Quantum Max Cut on a graph with 6 vertices and 8 edges

On 6 qubits, hᵢⱼ = (1 − SWAPᵢⱼ)/2 projects on a singlet. Bound the top eigenvalue λ of Σ hᵢⱼ over the 8 edges 1–2, 2–3, 2–4, 2–5, 2–6, 3–4, 4–5, 4–6.

Bounds are rounded outwards (lower ones down, upper ones up). Percentages come from the printed bounds, and the share of λ that the matching achieves is rounded down.

Any state's score bounds λ from below. A maximum cut, {1,3,5,6} | {2,4}, misses 2–4, and scores 7/2 as a product state. Singlets on the matching 2–6, 4–5 leave 1/4 on the other edges, and score 2 + 6/4 = 3.5.

From above, a star of d edges has Σh ≤ (d+1)/2, so the positive parts of 2⟨h⟩ − 1 form a fractional matching. Its dual, yᵢ + yⱼ ≥ 1 with y = 1 on {2,4} (0 elsewhere), gives λ ≤ (8 + 2)/2 = 5.

Squares of Hermitian operators are nonnegative, and expand by h² = h and {hᵢⱼ, hᵢₖ} = (hᵢⱼ + hᵢₖ − hⱼₖ)/2.
  (9 − 5h₁₂ − 3(h₂₃ + h₂₅ + h₂₆))² = 81 − 42.5h₁₂ − 28.5(h₂₃ + h₂₅ + h₂₆) − 7.5(h₁₃ + h₁₅ + h₁₆) − 4.5(h₃₅ + h₃₆ + h₅₆), weight 4
  (2 − (h₂₄ + h₃₄ + h₄₅ + h₄₆))² = 4 − 1.5(h₂₄ + h₃₄ + h₄₅ + h₄₆) − 0.5(h₂₃ + h₂₅ + h₂₆ + h₃₅ + h₃₆ + h₅₆), weight 114
The weighted sum is ≥ 0, with constant 4×81 + 114×4 = 780. Dropping non-edges, each coefficient of −h should reach 171:
  1–2: 4×42.5 = 170, short by 1
  2–3, 2–5, 2–6: 4×28.5 + 114×0.5 = 171
  2–4: 114×1.5 = 171
  3–4, 4–5, 4–6: 114×1.5 = 171
Since h ≤ 1, λ ≤ (780 + 1)/171 < 4.5673.

Diagonalization certifies 4.49999 ≤ λ ≤ 4.50001. Measured from the lower end, the stars are 11% off and these squares 1.5%. At level k of a hierarchy, a semidefinite program finds the best sum of squares of degree-k polynomials in Paulis or swaps:
  Pauli level 1 (7 moments): λ ≤ 6.5001, 44% off
  swap level 1 (19 moments): λ ≤ 4.50001, <0.001% off
  Pauli level 2 (19 moments): λ ≤ 4.50001, <0.001% off
  swap level 2 (23 moments, 0.1 s): λ ≤ 4.50001, <0.001% off

Total spin 3 scores 0. For each lower total spin S, the top eigenvalue, and its bound from swap level 1 with ⟨hS²⟩ = S(S+1)⟨h⟩ imposed:
  S = 2, irrep [5,1], dimension 6 − 1 = 5: 3; bound 3.001
  S = 1, irrep [4,2], dimension 15 − 6 = 9: 4.5; bound 4.501
  S = 0, irrep [3,3], dimension 20 − 15 = 5: 4; bound 4.001
Only S = 1 has a bound reaching λ.

By the printed squares alone, the matching achieves 3.5/4.5673 ≥ 76.6% of λ.